One proton and five neutrons in the 0d5/2 shell with a repulsion in J = 4 pairs alone: bounds on the lowest T = 2 level

One proton and five neutrons occupy one j = 5/2 orbit, a finite basis of 12 states. In MeV,
H = n₄,
where n_J counts the pairs of angular momentum J = 0, …, 5 (isospin 1 for even J, 0 for odd). The lowest level thus has as few J = 4 pairs as its quantum numbers permit. Bound E, the lowest of the five levels with isospin T = 2 and any total spin I.

After allowing for any numerical error, bounds are rounded outwards (lower ones down, upper ones up). Gaps and percentages come from the printed numbers.

⟨H⟩ depends only on the mean n_J ≥ 0, so minimizing it under any conditions that every state obeys bounds E from below. There are 6·5/2 = 15 pairs, so E ≥ 15·0 = 0. Written as a sum over pairs, T² fixes Y = n₀ + n₂ + n₄ at T(T + 1)/2 + 3·6·4/8 = 12. These sum rules still give 0.00, at n₀ = 12 and n₁ = 3.

The square of the rank-k multipole operator (k = 1, …, 5) can't be negative. Recoupled into pairs, it is G_k = 6 + 2 Σ R_k(J) n_J ≥ 0, with R_k(J) = −6(−1)^J{5/2 5/2 J; 5/2 5/2 k} (a 6j symbol). The isovector one (k ≥ 1) is G′_k = 18 + 2 (Σ_(J even) − 3 Σ_(J odd)) R_k(J) n_J ≥ 0. The SO(5) quasi-spin Casimir gives n₀ = [(6 − v)(12 − v)/4 + t(t + 1) − 6]/6 at seniority v and reduced isospin t. State counting allows (v, t) = (2, 1) and (2, 0), with n₀ = 1 and 2/3, so 2/3 ≤ n₀ ≤ 1.

Of these 12 inequalities the minimum violates six. Each step imposes the violated one that raises the bound most. Only the closest runners-up are named, and bounds come from the unrounded minima.
1. G₁ = 6 − (70 n₀ + 62 n₁ + 46 n₂ + 22 n₃ − 10 n₄ − 50 n₅)/35 is −23.3 there. Imposing G₁ ≥ 0 gives E ≥ 3.42, at n₂ = 60/7, n₄ = 24/7 and n₅ = 3. In its place, G₃ (which was −20) would give no gain, G₅ (which was −14) would give no gain and G′₃ (which was −0.34) would give no gain.
2. G′₁ = 18 − (70 n₀ − 186 n₁ + 46 n₂ − 66 n₃ − 10 n₄ + 150 n₅)/35 is −36/7 there. Imposing G′₁ ≥ 0 gives E ≥ 4.23, at n₂ = 435/56, n₃ = 5/8, n₄ = 237/56 and n₅ = 19/8. In its place, G₄ (which was −3.6) would give 3.89, n₀ ≥ 2/3 would give 3.71 and G₅ (which was −0.27) would give 3.62.
3. G₄ = 6 + (42 n₀ − 6 n₁ − 21 n₂ + 19 n₃ − 7 n₄ + n₅)/21 is −2.5 there. Imposing G₄ ≥ 0 gives E ≥ 4.55, at n₀ = 35/46, n₂ ≈ 6.68, n₃ = 5/8, n₄ ≈ 4.56 and n₅ = 19/8. In its place, n₀ ≥ 2/3 would give 4.51.
4. G₅ = 6 − (462 n₀ − 330 n₁ + 165 n₂ − 55 n₃ + 11 n₄ − n₅)/231 is −0.35 there. Imposing G₅ ≥ 0 gives E ≥ 4.72, at n₀ = 79/83, n₁ ≈ 0.4441, n₂ ≈ 6.324, n₄ ≈ 4.725 and n₅ ≈ 2.556.
Now all 12 hold, and G′₁ is no longer tight. The linear program's multipliers give a certificate, in which no term after the first is negative in this sector. Using Σ n_J = 15,
H = 2745/581 + (45/581) n₃ + (555/2324) G₁ + (105/332) G₄ + (1419/2324) G₅ + (828/581) (Y − 12) ≥ 2745/581.
Leaving out one group at a time, the linear program falls to 0.42 without the odd-rank G_k and to 4.51 without the even-rank G_k, and can spare seniority or the G′_k.

Trial states in this sector bound E from above. The best T = 2 vector in 6 determinants (8 ms), with n_J ≈ 1.00, 0.17, 4.25, 1.65, 6.75, 1.18, gives E ≤ 6.76. The best vector's excess of 2.04 MeV over 4.72 comes from the certificate's terms (multiplier times value in the unrounded state), led by (105/332)·3.00 for G₄ (47%), (1419/2324)·1.29 for G₅ (39%), (555/2324)·0.686 for G₁ (8%) and (45/581)·1.65 for n₃ (6%).

For O of the form a†a†a† (T1) or a†a†a (T2), the three-body terms of O†O + OO† ≥ 0 cancel, which leaves 25 matrix conditions on the n_J, of size ≤ 6. Step 4 violates nine, above all T2 at rank 7/2 and isospin 1/2. That one implies −14 n₀ + 178 n₁ − 46 n₂ + 197 n₃ + 28 n₄ − 64 n₅ ≥ 0, where step 4 has −256, and this cut alone gives 5.33. With all 25, a minimum (uncertified) has n_J ≈ 0.67, 0.40, 5.47, 1.05, 5.86, 1.55.
conditions | E ≥ | gap | time
sum rules | 0.00 | 676% | <1 ms
linear program | 4.72 | 204% | 1 ms
+ T1 | 5.58 | 118% | 20 ms
+ T2 | 5.85 | 91% | 40 ms
Gaps to the upper bound are shares of the 1 MeV spread of the pair energies. So 5.85 ≤ E ≤ 6.76 MeV, with the lower bound from the T2 row, whose own certificate isn't printed.

Adding ⟨H⟩ ≤ 6.76 and extremizing each n_J encloses its mean in the true lowest state.
J | linear program | + T1, T2
0 | 0.66 to 1.00 | 0.66 to 1.00
1 | 0.00 to 1.53 | 0.07 to 1.15
2 | 4.24 to 6.55 | 4.24 to 5.48
3 | 0.00 to 2.37 | 0.31 to 1.96
4 | 4.72 to 6.76 | 5.85 to 6.76
5 | 0.63 to 2.98 | 0.91 to 2.12